Two-mode Dicke model of 10 + 20 qubits with a direct dipole coupling

Qubits with Pauli matrices X, Y, Z form groups of N = 10 and 20, and Σₛ sums over group s. They couple to two untruncated modes through q = a + a†, q′ = b + b† and yₛ = ΣₛXᵢ/√Nₛ. In units of a's quantum,
H = a†a + b†b + 0.125Σ₁Zᵢ + 0.25Σ₂Zᵢ + 0.6qy₁ + 0.25qy₂ − 0.4q′y₁ + 0.4q′y₂ − 0.1y₁².
Enclose the ground energy E over all spin sectors, and ⟨q²⟩.

Bounds are rounded outwards (lower ones down, upper ones up), and product states' energies are rounded up. Gaps come from the printed numbers.

With |A|² = A†A, a†a = |a − a†|²/4 + q²/4 − 1/2, so the commuting coordinates x = (q, q′, y₁, y₂) have the potential xᵀKx/4, with K = [1, 0, 1.2, 0.5; 0, 1, −0.8, 0.8; 1.2, −0.8, −0.4, 0; 0.5, 0.8, 0, 0]. The qubits' splittings are Δ = 0.25, 0.5. If each group were an oscillator (Holstein–Primakoff), the squared frequencies would be the eigenvalues of diag(1, 1, 0.25, 0.5)(K + diag(0, 0, 0.25, 0.5)), so z⁴ − 2.2125z³ + 0.450625z² + 0.8845625z + 0.1085125 = 0 and z ≈ −0.407, −0.140, 1.37, 1.39. A negative root means that ⟨X⟩ = 0 is unstable at large N, so there is no estimate. A product state with ⟨X⟩ = 0.995, −0.841, and each mode in its best Gaussian state, gives E ≤ −12.3532. Ritz's method on 18480 permutation-symmetric states about it gives E ≤ −12.3946, a gain of C ≈ 0.0414.

From below, subtract |A|²/4 for one operator A on each mode and each qubit, as if the ground state were a Gaussian in x.
For a: A = (a − a†) + 0.989q − 0.015q′ + 1.17y₁ + 0.455y₂. Its commutator leaves (0.989 − 1)/2 = −0.0055.
For b: A = (b − b†) − 0.015q + 0.974q′ − 0.845y₁ + 0.73y₂. Its commutator leaves (0.974 − 1)/2 = −0.013.
For a qubit of group 1: A = −icY + 1.59(X − y₁/√10) + (0.024q − 0.017q′ + 0.062y₁ + 0.013y₂)/√10. Its own X has the weight 1.59 + (0.062 − 1.59)/10 = 1.4372, so c = 0.25/1.4372 ≈ 0.17395 makes the commutator supply 0.125Z. In the sum over the group, Σ(X − y/√N)² = N − y² and its cross terms cancel, so the group costs 10(c² + 1.59²)/4 ≤ 6.3959.
For a qubit of group 2: A = −icY + 0.963(X − y₂/√20) + (0.139q + 0.222q′ + 0.192y₁ + 0.429y₂)/√20. Its own X has the weight 0.963 + (0.429 − 0.963)/20 = 0.9363, so c = 0.5/0.9363 ≈ 0.53402, and the cost is 20(c² + 0.963²)/4 ≤ 6.0628.
Let W's rows be the linear forms in x that end each A. What is left of K is
K + diag(0, 0, 1.59², 0.963²) − WᵀW = [0.001757, −0.001005, 0.002019, 0.001012; −0.001005, 0.001526, −0.00099, 0.000788; 0.002019, −0.00099, 0.004467, 0.001326; 0.001012, 0.000788, 0.001326, 0.003234].
That is positive semidefinite, with the nonzero pivots 0.0018, 9.5e-4, 0.0021, 6.8e-4, so E ≥ −0.0055 − 0.013 − 6.3959 − 6.0628 = −12.4772.

With more digits, and with parts of W left out:
restriction | lower bound | gap/C | time
no x in the modes' A (adiabatic) | −13.354 | 23 | 10 ms
W diagonal | −13.440 | 25 | 10 ms
no q or q′ in the qubits' A | −12.483 | 2.1 | 10 ms
no y in the modes' A | −13.224 | 20 | 10 ms
no restriction | −12.4624 | 1.6 | 10 ms

Re-optimized squares give H + 0.05q² ≥ −12.2457 and H − 0.01q² ≥ −12.5208. Subtracting E ≤ −12.3946 and dividing shows 2.978 ≤ ⟨q²⟩ ≤ 12.62 in the ground state, where a's vacuum has 1.

With one thing changed, and C taken afresh in each row:
change | product state's ⟨X⟩ | its energy | oscillator estimate | E | gap/C
mode–qubit couplings × 0.25 | 0.86, −0.003 | −6.643 | unstable | [−6.696, −6.665] | 1.4
× 0.5 | 0.959, −0.024 | −7.478 | unstable | [−7.553, −7.527] | 0.53
× 0.75 | 0.987, −0.384 | −9.073 | unstable | [−9.216, −9.186] | 0.27
× 1.5 | 0.999, −0.97 | −23.983 | unstable | [−24.040, −23.994] | 4.2
× 2 | 1, −0.991 | −41.071 | unstable | [−41.122, −41.092] | 1.4
each N × 4 | 0.995, −0.841 | −49.410 | unstable | [−49.516, −49.449] | 1.7
each N × 20 | 0.995, −0.841 | −247.046 | unstable | [−247.151, −247.085] | 1.7